Extended Bose–Hubbard model on the triangular lattice at filling 1/2

Each site of the infinite triangular lattice holds any number of bosons, n = b†b. A site has 6 neighbours.
H = −Σ_⟨ij⟩ K_ij + (3/2) Σ_⟨ij⟩ n_i n_j + Σ u_i, with K_ij = b_i†b_j + h.c. and u = 15n(n − 1).
Bound e, the lowest energy per site at mean density ⟨n⟩ = 1/2.

Bounds and percentage ranges are rounded outwards (lower ends down, upper ends up). Gaps and other percentages come from the printed numbers.

Anderson's bound writes H as a sum of overlapping cluster Hamiltonians h, each at least its lowest level. Single bonds need no chemical potential here. Each h conserves N = Σ n, so small N can be diagonalized (levels at or near the minimum are rounded down, to certified floors). For the tail of large N, h is bounded by a sum of one-site floors, since ±K_ij ≤ n_i + n_j, and n_i n_j ≥ 0.
A bond has h = −K₁₂ + (3/2)n₁n₂ + (1/6)(u₁ + u₂). On |1, 1⟩, |2, 0⟩ (symmetrized) it is [3/2, −2; −2, 5]. For N = 0…2 the lowest levels are 0, −1.0001, 0.592. For whole n the floor is 2.5n² − 3.5n ≥ 3n − 4 on each end, so h ≥ 3N − 8, which is at least 1 from N = 3 on. So e ≥ 3 × (−1.0001) ≥ −3.001.

For the star of bonds around a site, let h be 0.54u − 1.48n at the centre, plus the mean of 0.46u − 1.54n − 3K + 4.5n n_centre over its 6 neighbours. For N = 0…6 the lowest levels are 0, −2.237, −2.531, −2.6559, −2.655, −2.54, −2.297, and none is below −1.173 from there to N = 11. For whole n the floor is 8.1n² − 12.58n ≥ 2n − 6.48 on the centre and 1.15n² − (143/75)n ≥ 2n − 241/75 on each of 6 tips, so h ≥ 2N − 25.76, which is at least −1.76 from N = 12 on. The stars add up to H with u replaced by u − 3.02n, so e ≥ 1.51 − 2.6559 ≥ −1.146.

Trial states bound e from above. The best Gutzwiller product of one-site states that was found has probabilities P(0), P(1), … ≈ 0.510, 0.480, 0.010, <0.001, … with |⟨b⟩| = 0.59. From its unrounded amplitudes, on-site energy 0.303, neighbours' interaction 1.125 and hopping −2.115 give e ≤ −0.687. Products of clusters of 2 sites, holding 1/6 of the bonds, give −0.721. Those of 3 sites, holding 1/3 of the bonds, give −0.758. Those of 4 sites, holding 5/12 of the bonds, give −0.778.

In the table, a cluster's bonds first have equal weights within a class, each with its share of its ends. Then each u, n, K_ij and n_i n_j gets its own weight. The chemical potential is optimized for every entry. Sectors up to the listed N are certified one by one, on symmetric states, which hold the lowest level by Perron–Frobenius. A double star is a bond and every bond that touches it. A star's rim is the bonds among its tips. An asterisk means that the tail's floor is reached, so a higher N could do better. Gaps from the reweighted bounds to −0.778 are relative to T = 2.13, the size of the hopping energy in the cluster product.
clusters | sites | N ≤ | states in the largest sector | e ≥ (equal) | e ≥ (reweighted) | gap | seconds
bonds | 2 | 24 | 13 | −3.001 | −3.001 | 104% | 0.08
triangles | 3 | 5 | 5 | −1.607 | −1.607 | 39% | 0.03
two triangles on one bond | 4 | 6 | 30 | −1.627 | −1.581 | 38% | 0.08
stars | 7 | 12 | 227 | −1.150 | −1.146 | 17% | 0.3
stars with their rims | 7 | 12 | 1725 | −1.229 | −1.141 | 17% | 0.8
double stars | 10 | 17 | 74047 | −1.120 | −1.086* | 14% | 45

For the double stars, leaving the weights of n, of u or of the bonds unoptimized gives −1.094, −1.101 or −1.119. With all weights free, also making equivalent sites agree on every P(n) up to n = 4 adds nothing visible. Thus −1.086 ≤ e ≤ −0.778, and the Gutzwiller bound is too high by 4.2% to 19% of T.

With the hopping scaled by s, using reweighted stars with their rims:
s | e ≥ | Gutzwiller e ≤ | its largest |⟨b⟩|
1/4 | 0.441 | 0.678 | 0.51
1/2 | −0.037 | 0.298 | 0.55
3/4 | −0.571 | −0.176 | 0.57
5/4 | −1.739 | −1.232 | 0.61
3/2 | −2.360 | −1.806 | 0.63
2 | −3.656 | −3.025 | 0.65
As e is concave in s, the true hopping energy at s = 1 is at least (−3.656 + 0.778)/1 = −2.878 and at most (−0.778 − 0.441)/0.75 < −1.625.